Zero-point isotope shift between ¹³³Cs²⁸Si and ¹³³Cs²⁹Si

The ⁴Σ⁻ state of ¹³³Cs²⁸Si, not rotating and with electron spin ignored, is modelled in cm⁻¹ on the whole line by

H = −0.564843 d²/dx² + V, V = 11540y² − 100y³ + 1000y⁴ − 600y⁵, y = 1 − e⁻ˣ < 1.

Here x = 0.88(r − 3.328) for a bond length r in Å, and the reduced mass 23.1118 u gives the kinetic coefficient K = 0.564843. V was fitted to CCSD(T)/def2-TZVPP energies from 2.98 to 3.85 Å (rms error 1 cm⁻¹ about its unrounded minimum) and made to keep a single well outside that range; the rounded numbers define H.

For ¹³³Cs²⁹Si (reduced mass 23.7898 u) V is the same and K = 0.548746. With E(K) the lowest eigenvalue, bound Δ = E(0.564843) − E(0.548746), and the rms spread of r in ¹³³Cs²⁸Si. All claims are about this model, not about experiment.

Bounds, including derived ones and any figure marked "at least", are rounded outwards (lower ones down, upper ones up). Percentages of Δ come from the printed bounds, and ⟨V⟩ is the printed upper bound less the kinetic energy.

Sturm's theorem gives V ≥ 11543(y − 1.3×10⁻⁵)² − 0.009, a Morse curve, so at each K used below

E(K) ≥ 0.999987√(11543K) − K/4 − 0.009.

This is 80.5951 for ¹³³Cs²⁸Si and 79.4403 for ¹³³Cs²⁹Si. The state exp(−px − be⁻ˣ) has kinetic energy Kp/2. For ¹³³Cs²⁸Si, p = 142.49 and b = 143 give 40.2422395 and ⟨V⟩ ≈ 40.3879422, so E ≤ 80.6301817, with energy variance 0.01355. For ¹³³Cs²⁹Si, p = 144.59 and b = 145.1 give 39.6715921 and ⟨V⟩ ≈ 39.8028698, so E ≤ 79.4744619, with energy variance 0.01135. From V ≥ 11500y², the next levels are at least 240.5 and 237. Temple's inequality subtracts 0.01355/159.87 and 0.01135/157.53, leaving the lower bounds 80.6300969 and 79.4743898.

Subtracting gives 1.120 ≤ Δ ≤ 1.190 with the Morse bound. But H is linear in K, so E(K) is concave, and the slope Δ/0.016097 lies between those of chords reaching a distance h further out on either side, to fictitious masses. Errors in E are then multiplied by 0.016097/h, while curvature costs more as h grows. With h = 0.02, the Morse formula gives E(0.584843) ≥ 82.0072 and E(0.528746) ≥ 77.9815, so

(82.0072 − 80.6301817)/0.02 ≤ Δ/0.016097 ≤ (79.4744619 − 77.9815)/0.02, or 1.108 ≤ Δ ≤ 1.202.

The table repeats this with three grades of bound on E, each also calculated at the fictitious masses. The last multiplies the trial state by a sextic in y (5 ms per mass), which gives [80.6301531, 80.6301532] and [79.4744387, 79.4744388] for the two real ones.

Δ from | Morse | Temple | Temple, 7 functions
subtraction | [1.120, 1.190] | [1.15563, 1.15580] | [1.1557143, 1.1557145]
h = 0.3 | [1.02, 1.40] | [1.02, 1.40] | [1.02, 1.40]
h = 0.08 | [1.10, 1.22] | [1.10, 1.22] | [1.10, 1.22]
h = 0.02 | [1.108, 1.202] | [1.137, 1.176] | [1.137, 1.175]
h = 0.005 | [1.03, 1.28] | [1.144, 1.168] | [1.144, 1.167]
h = 0.001 | [0.5, 1.8] | [1.145, 1.166] | [1.146, 1.165]

With the Morse bound, subtraction (6.1% of Δ) beats the best chords (8.1%, at h = 0.02). With Temple's, subtraction (0.015% of Δ) beats the best chords (1.8%, at h = 0.001). With 7 functions, subtraction (1.7×10⁻⁵% of Δ) beats the best chords (1.6%, at h = 0.001). The table's best ends give 1.1557143 ≤ Δ ≤ 1.1557145 cm⁻¹. The harmonic rule √11540·(√0.564843 − √0.548746) = 1.15873 is too high by at least 0.0030; less the Morse term 0.016097/4 it is 1.15471, too low by at least 0.0010.

The slope dE/dK is ⟨−d²/dx²⟩. Chords to K = 0.564843 ± 0.0006, with 11 functions, put it between 71.261 and 71.3, so Heisenberg's inequality gives Var x ≥ 1/(4·71.3). In the other direction, the sum rule Σₙ(Eₙ − E₀)|x₀ₙ|² = 0.564843 gives Var x ≤ 0.564843/(E₁ − E₀). From V ≥ 11600y² − 2, E₂ ≥ 399, and Lehmann's method with 10 functions proves E₁ − E₀ ≥ 160.471. Dividing by the scale 0.88 Å⁻¹, the rms spread of r in ¹³³Cs²⁸Si lies in [6.728, 6.742] pm. A grid solution has 6.736 pm, with 0.36% of the sum rule beyond n = 1 (both uncertified). The harmonic value 6.72098 pm is too low by at least 0.0070 pm.

Gaps and ratios use the printed bounds unless stated. Intermediate decimals and uncertified values are each rounded from full precision, but the Morse term is subtracted from the harmonic rule as printed.